Heat-bath dynamics of sequences of 4 letters with forbidden neighbours

Each site of an infinite chain holds one of a, b, c, d. There may be no string cc, cd, dc or dd. A configuration's weight has a factor 2 for each b, 2 for each c and 2 for each d. At rate 1 each site is redrawn given all the others. Bound the generator's gap Δ in equilibrium.

All bounds are rounded outwards (lower ones down, upper ones up). The percentage width comes from the printed bounds, as does the percentage after “at least”, which is rounded down.

Minus the generator is H = Σhᵢ, with projectors hᵢ = 1 − (conditional average over site i). In each context, with a dot for that site, the odds of a:b:c:d are
1:2:2:2 in a·a a·b b·a b·b
1:2:0:0 in a·c a·d b·c b·d c·a c·b c·c c·d d·a d·b d·c d·d
The moves connect all fillings of 2 or more sites, so only constants are invariant.

Path coupling gives Δ ≥ κ if a one-site difference between two copies always heals faster, by κ, than it spreads. The same update rule extends to forbidden configurations, so the copies may pass through those. The difference heals at rate 1, and spreads at the total variation by which it shifts a neighbour's law. When the site beyond is a, b, c, d, that is:
difference | either side | worst total
a/b | 0, 0, 0, 0 | 0
a/c | 4/7, 4/7, 0, 0 | 8/7
a/d | 4/7, 4/7, 0, 0 | 8/7
b/c | 4/7, 4/7, 0, 0 | 8/7
b/d | 4/7, 4/7, 0, 0 | 8/7
c/d | 0, 0, 0, 0 | 0
So κ = 1 − 8/7 = −1/7, which fails.

H² is H plus anticommutators, and only nearby ones can be negative. They obey {hᵢ,hⱼ} ≥ −c(hᵢ + hⱼ), with c the largest canonical correlation below 1 between the two sites, given the rest. The leading cases, one for each nonzero value:
context | joint weights | c²
a··a | [[1,2,2,2], [2,4,4,4], [2,4,0,0], [2,4,0,0]] | 16/49
So c ≤ 4/7: H² ≥ (1 − 2c)H has coefficient −1/7 and fails.

The transfer matrix on a, b, c, d is [[1,2,2,2], [1,2,2,2], [1,2,0,0], [1,2,0,0]]. From x²(x² − 3x − 12) = 0 its top eigenvalue is (3 + √57)/2, with left vector (1, 2, 1.137, 1.137) and right (1, 1, 0.5687, 0.5687). Unrounded, these give P(aa) = 0.0442, P(ab) = 0.0883, P(ac) = 0.0502, P(ad) = 0.0502, P(ba) = 0.0883, P(bb) = 0.177, P(bc) = 0.100, P(bd) = 0.100, P(ca) = 0.0502, P(cb) = 0.100, P(da) = 0.0502, P(db) = 0.100, which add up to 1 before rounding.

Upper bounds. A test function Σₓe^(ikx)uₓ gives Δ ≤ f/S, its Dirichlet form over its variance, per site. Below, [w] is 1 where the string w occurs and 0 elsewhere. For u = [b] − [c] at k = π, f sums probability × rate × |change|² over one direction of each move that contributes: (c→a) 0.1507 × 1/7 × 1; (c→b) 0.1507 × 2/7 × 4; (d→b) 0.1507 × 2/7 × 1; (d→c) 0.1507 × 2/7 × 1; a(b→a)a 0.01674 × 1/7 × 1; a(b→a)b 0.03348 × 1/7 × 1; a(b→a)c 0.01904 × 1/3 × 1; a(b→a)d 0.01904 × 1/3 × 1; b(b→a)a 0.03348 × 1/7 × 1; b(b→a)b 0.06696 × 1/7 × 1; b(b→a)c 0.03808 × 1/3 × 1; b(b→a)d 0.03808 × 1/3 × 1; c(b→a) 0.1004 × 1/3 × 1; d(b→a) 0.1004 × 1/3 × 1. S is the Fourier sum of the covariances at all distances, and both come from unrounded values. The best few distinct bounds from each length of string, with k the best multiple of π/2 or π/3 for each u:
u | mean | covariance at distance 0, 1, … | k | S | f | Δ ≤
[b] | 0.466 | 0.249, −0.0404, 0.0174 | π | 0.391 | 0.213 | 0.545
[c] | 0.151 | 0.128, −0.0227, 0.00979 | π | 0.2078 | 0.1076 | 0.518
[a] − [c] | 0.0822 | 0.377, −0.0631, 0.0272 | π | 0.5985 | 0.3203 | 0.536
[b] − [c] | 0.315 | 0.517, −0.124, 0.0533 | π | 0.952 | 0.406 | 0.427
[bb] | 0.177 | 0.145, 0.0358, −0.00580 | 2π/3 | 0.1206 | 0.1464 | 1.22
[bc] | 0.100 | 0.0904, −0.0101, 0.00435 | π | 0.1258 | 0.1052 | 0.837
Optimizing u on 2, 3, 4, 5 sites (8, 28, 88, 288 parameters, 0.3 s) gives Δ ≤ 0.244, 0.225082, 0.225082, 0.225082 at k = π.

Lower bounds. Let εₘ be the least nonzero level of m consecutive terms with the worst fixed boundary. Terms more than 1 apart commute, so their products are ≥ 0, and ‖h‖ ≤ 1. Squaring the block and adding its translates, as Knabe did, then gives Δ ≥ (mεₘ − 1)/(m − 1). Gosset and Mozgunov's weights j(m + 1 − j) on the terms give (25/21)(ε₄ − 1/5) at m = 4. A semidefinite program also finds a γ for which H² − γH splits into positive m-term pieces and positive distant products, so Δ ≥ γ.
m | largest matrix | εₘ ≥ | that boundary | Knabe | Gosset–Mozgunov | unknowns in the program | γ | seconds
2 | 12 | 3/7 | a…a | none | none | 36 | fails (≈ −0.14) | 0.02
3 | 40 | 0.3462 | a…a | 0.0193 | 0.0641 | 512 | 0.180 | 0.2
4 | 128 | 0.3088 | a…a | 0.0784 | 0.129 | 5808 | 0.225081 | 24

So 0.225081 ≤ Δ ≤ 0.225082, a width of under 0.001% of the upper bound. The level ε₄ exceeds Δ by at least 37%.